Cutting a C₁₄H₁₂ anion with two hexagons into fragments: lower bounds in the Hubbard model

The neutral parent is C₁₄H₁₂, with the SMILES C=Cc1cccc2c(C=C)cccc12. Its 14 carbons, numbered in that order, have one π orbital each, and the 15 bonds are 1–2–…–10, 11–12–13–14, 3–14, 7–14 and 8–11. The Hamiltonian is H = −t Σ hᵢⱼ + U Σ nᵢ↑nᵢ↓, where hᵢⱼ = Σσ (c†ᵢσ cⱼσ + h.c.) hops along a bond. Here t = 1 and U = 12, so energies are in units of t.

We bound E₀, the lowest energy of this finite lattice model with 15 π electrons, using interacting pieces of at most six atoms.

Bounds are rounded outwards (lower ones down, upper ones up). Gaps and percentages come from the printed numbers.

From above, the best determinant found gives 8.269 and a matrix-product state of bond dimension 200 gives E₀ ≤ 6.733, with a hopping energy of −8.05. For a lower bound, put xᵢ = nᵢ − 1 and qᵢ = xᵢ²/2. Since Σxᵢ = 1, the on-site terms equal 12Σqᵢ + 6, and any multiple μ(Σxᵢ − 1) can be subtracted. If H is cut into pieces, E₀ is at least the sum of their lowest eigenvalues, each taken over all electron numbers N and spins S (Anderson's bound).

Start with the stars (an atom and its neighbours). A piece that lies inside a larger one is dropped. Each term is shared equally among those of the 12 pieces that contain it. Here μ = 4.2, which leaves a constant of 10.2. Like pieces share a row.

piece | how many | N, S | energy ≥
−h₁₂ − 0.5h₂₃ + 12q₁ + 6q₂ + 3q₃ − 4.2x₁ − 2.1x₂ − 1.05x₃ | 2 | 3, 1/2 | −0.528
−0.5(h₂₃ + h₃₄ + h₃,₁₄) + 6q₂ + 3(q₃ + q₁₄) + 4q₄ − 2.1x₂ − 1.05(x₃ + x₁₄) − 1.4x₄ | 2 | 5, 1/2 | −0.547
−0.5(h₃₄ + h₄₅) + 3q₃ + 4(q₄ + q₅) − 1.05x₃ − 1.4(x₄ + x₅) | 4 | 3, 1/2 | −0.380
−0.5(h₃,₁₄ + h₇,₁₄ + h₁₃,₁₄) + 3(q₃ + q₇ + q₁₄) + 4q₁₃ − 1.05(x₃ + x₇ + x₁₄) − 1.4x₁₃ | 2 | 5, 1/2 | −0.625
−0.5(h₄₅ + h₅₆) + 4(q₄ + q₅ + q₆) − 1.4(x₄ + x₅ + x₆) | 2 | 3, 1/2 | −0.354

So E₀ ≥ 10.2 − 2×0.528 − 2×0.547 − 4×0.380 − 2×0.625 − 2×0.354 = 4.572. The pieces' ground states disagree: ⟨h₆₇⟩ is 0.59 in {6, 7, 8, 14} but 0.80 in {5, 6, 7} (the symmetry-averaged trial state has 0.56), and ⟨q₃⟩ is 0.013 in {1, 2, 3} but 0.220 in {2, 3, 4, 14} (the trial state has 0.076). Moving a little of a term to the piece where it contributes the higher energy raises the sum.

The next table tunes the shares, then adds a free-electron piece that spans the whole graph (its minimum is −Σ|one-electron levels|), and then lets overlapping pieces trade terms Sᵢ·Sⱼ, xᵢxⱼ and longer hops that cancel in the sum. Each entry has its own tuned μ. A linking piece is a bond that those rings miss, with its neighbours if that makes at most six.

pieces | how many | atoms in each | equal | tuned | free piece | trades | gap/hopping energy | seconds
bonds | 15 | 2 | 1.09 | 1.14 | 1.37 | 1.37 | 67% | 0.9
stars | 12 | 3–4 | 4.58 | 5.32 | 5.32 | 5.34 | 17% | 0.8
connected triples | 20 | 3 | 3.96 | 4.63 | 4.63 | 4.66 | 26% | 1.2
hexagons with linking pieces | 4 | 5–6 | 5.76 | 6.07 | 6.07 | 6.13 | 7.5% | 4.3
connected sets of four | 32 | 4 | 4.08 | 5.56 | 5.56 | 5.64 | 14% | 9.2
bonds with all their neighbours | 13 | 4–6 | 4.78 | 5.84 | 5.84 | 5.92 | 10% | 14

For the hexagons with linking pieces, the three steps remove 32%, 0% and 6% of the equal shares' gap.

Here is a whole certificate on the hexagons with linking pieces, with the shares from the column “trades” rounded. Here μ = 4.3, which leaves a constant of 10.3. One piece is left with no terms. Copies are images under the twofold symmetry of H. A piece's slack is its mean in the symmetry-averaged trial state less its bound.

piece | copies | N, S | energy ≥ | slack
−(h₁₂ + h₂₃) − 0.4h₃₄ − 0.6h₃,₁₄ − 0.15h₄,₁₄ + 12(q₁ + q₂) + 7.45q₃ + 1.55q₄ + 1.95q₁₄ − 4.3(x₁ + x₂) − 2.6x₃ − 0.6x₄ − 0.65x₁₄ − 0.35(x₃x₄ + x₄x₁₄) − 0.6x₃x₁₄ + 0.2(S₃·S₄ + S₄·S₁₄) + 0.1S₃·S₁₄ | 2 | 5, 1/2 | −0.919 | 0.119
−0.6h₃₄ − 0.4h₃,₁₄ − (h₄₅ + h₅₆ + h₆₇) + 0.15h₄,₁₄ − 0.5h₇,₁₄ + 4.55q₃ + 10.45q₄ + 12(q₅ + q₆) + 6.25q₇ + 3.8q₁₄ − 1.7x₃ − 3.7x₄ − 4.3(x₅ + x₆) − 2.45x₇ − 1.2x₁₄ + 0.35(x₃x₄ + x₄x₁₄) + 0.6x₃x₁₄ − 0.2(S₃·S₄ + S₄·S₁₄) − 0.1S₃·S₁₄ | 2 | 7, 1/2 | −1.184 | 0.200

So E₀ ≥ 10.3 − 2×0.919 − 2×1.184 = 6.094. The slacks of all copies add up to 0.638, which is this certificate's gap up to rounding, and 63% of that lies in the piece on {3, 4, 5, 6, 7, 14} and its image. The best entry in the table of all the cuts gives 6.13 ≤ E₀ ≤ 6.733.